The Hartree–Fock weight in triplet BeC, from energy moments

BeC has a bond of 1.67 Å, with z pointing from Be to C. Ĥ is the Coulomb Hamiltonian of 6 electrons (4 more are frozen) in 8 orbitals: 3σ² 4σ² 1π² of Hartree–Fock (ROHF) in cc-pVTZ, and the 4 virtual combinations closest to the ANO-RCC-MB space. Its rounded integrals define a finite-basis problem, not the continuum one. Energies are in mEh, with totals counted from E(ROHF) = −52.269 Eh. The spin-averaged Fock levels are 3σ −729 (72% on C), 4σ −317 (61% on C), 1π −117 (81% on C), 5σ −4 (71% on Be), 2π 174 (81% on Be) and 6σ 493 (62% on Be). Percentages are uncertified weights of orbitals on atoms and, below, of vectors in excitations i → a of the ROHF determinant (only the largest are listed).

ψ is the lowest of 384 ³A₂ states (in C₂v), with energy E₀. Bound w = |⟨Φ|ψ⟩|², for the ROHF determinant Φ, from its Lanczos coefficients a_k (diagonal) and b_k, which encode its energy moments, and a sharp floor under the second level. Bounds are rounded outwards. Widths are taken from the printed bounds; other table entries, intermediate steps and diagnostics use unrounded values.

As exceptions, (V/D)², the share of the variance and the share of the slack come from the printed numbers.

The second ³A₂ level (73% 4σ → 5σ), rounded down, is β = −29. A verified Cholesky factorization of Ĥ − β plus a rank-one term proves that only ψ lies below it (this step needs the whole matrix, and is not timed below). So w is Φ's whole weight below −29. These are the heaviest excitations in ψ, each with the norm V and mean energy D of its part of ĤΦ, and the first-order weight (V/D)² (all uncertified):
excitation | coupling V | energy D | (V/D)² | weight in ψ
4σ → 5σ | 18 | 21 | 0.73 | 0.12
4σ² → 5σ² | 105 | 255 | 0.17 | 0.11
4σ 1π → 5σ 2π | 120 | 550 | 0.048 | 0.027
3σ → 5σ | 4 | 491 | 6.6×10⁻⁵ | 0.0067
3σ 4σ → 1π 2π | 63 | 668 | 0.0089 | 0.0052

Their V² make up 46% of the variance, b₁² = 255.26². As the mean a₁ = 0 lies above β = −29, two moments allow w = 0. Next, a₂ = 980.08, so the Ritz values are 490.04 ∓ √(490.04² + 255.26²) = −62.50 and 1042.58. As E₀ is below the first, averaging (Ĥ − 1042.58)² in Φ gives w ≤ (255.26² + 1042.58²)/1105.08² ≈ 0.944 (Gauss). For the other side, the pivots of the Lanczos matrix minus β start from d₁ = 29, with d₂ = 980.08 + 29 − 255.26²/29 = −1237.7. Closing the chain with a* = β + b₂²/d₂ = −29 + 651.73²/(−1237.7) = −372.2 makes β an eigenvalue, with the levels −649.8, −29 and 1286.8 (Gauss–Radau) and the lowest eigenvector (1, −2.5457, 5.9750). No spectrum with these moments has less weight below β (Chebyshev–Markov–Stieltjes), so w ≥ 1/(1 + 2.5457² + 5.9750²) ≈ 0.023.

Repeating this for 10 steps (1 ms to find a_k and b_k), the lowest levels also enclose E₀ (Lehmann, Ritz). The last column uses the uncertified w = 0.6961:
k | a_k | b_k | d_k | a* | E₀ ≥ | E₀ ≤ | w ≥ | w ≤ | width/(1 − w)
1 | 0 | 255 | 29 | 2218 | none | 0 | 0 | 1 | 3.3
2 | 980 | 652 | −1238 | −372 | −649.9 | −62.4 | 0.023 | 0.944 | 3.0
3 | 1648 | 1104 | 2020 | 574 | −255.1 | −80.0 | 0.121 | 0.900 | 2.6
4 | 2572 | 1304 | 1998 | 822 | −158.6 | −88.5 | 0.285 | 0.865 | 1.9
5 | 2520 | 1210 | 1698 | 833 | −124.3 | −93.1 | 0.458 | 0.838 | 1.3
6 | 2024 | 969 | 1191 | 759 | −111.6 | −96.3 | 0.576 | 0.814 | 0.78
7 | 1682 | 913 | 924 | 873 | −107.1 | −98.5 | 0.634 | 0.791 | 0.52
8 | 1835 | 878 | 961 | 773 | −104.8 | −100.0 | 0.671 | 0.771 | 0.33
9 | 1516 | 973 | 743 | 1246 | −104.1 | −101.1 | 0.684 | 0.754 | 0.23
10 | 2031 | 990 | 785 | 1218 | −103.8 | −102.0 | 0.691 | 0.735 | 0.14

At k = 3, 74% of the slack is in the lower bound, whose spectrum puts 0.82 at −29. The true second level has 0.13, and the heaviest excited levels have 0.13 at −28 (73% 4σ → 5σ), 0.034 at 140 (43% 4σ 1π → 5σ 2π) and 0.019 at 168 (33% 4σ 1π → 5σ 2π), uncertified. Lowering β to −66 or −89 would leave w ≥ 0.002 or 0. Knowing E₀ = −103.53 would give Gordon's w ≤ 1/(1 + (103.53/255.26)²) ≈ 0.859, and then [0.394, 0.804] at k = 2, [0.566, 0.777] at k = 3 and [0.636, 0.756] at k = 4.

Varying Be–C, with new orbitals each time:
Be–C | b₁ | a₂ | b₂ | β | w ≥ (Cantelli) | w at k = 2 | w later | heaviest excitation
1.50 Å | 257 | 1103 | 675 | −30 | none | [0.016, 0.954] | [0.6283, 0.6316] at k = 16 | 19% 4σ → 5σ
1.67 Å | 255 | 980 | 652 | −29 | none | [0.023, 0.944] | [0.6953, 0.6979] at k = 14 | 12% 4σ → 5σ
2.00 Å | 217 | 762 | 527 | −12 | none | [0.066, 0.935] | [0.7161, 0.7192] at k = 14 | 9.8% 4σ² → 5σ²
2.30 Å | 192 | 657 | 414 | 11 | 0.003 | [0.200, 0.932] | [0.7696, 0.7726] at k = 13 | 6.5% 4σ² → 5σ²
2.70 Å | 180 | 593 | 330 | 30 | 0.027 | [0.377, 0.928] | [0.8545, 0.8585] at k = 10 | 5.1% 4σ² → 2π²

So w rises at each step from 1.50 Å to 2.70 Å.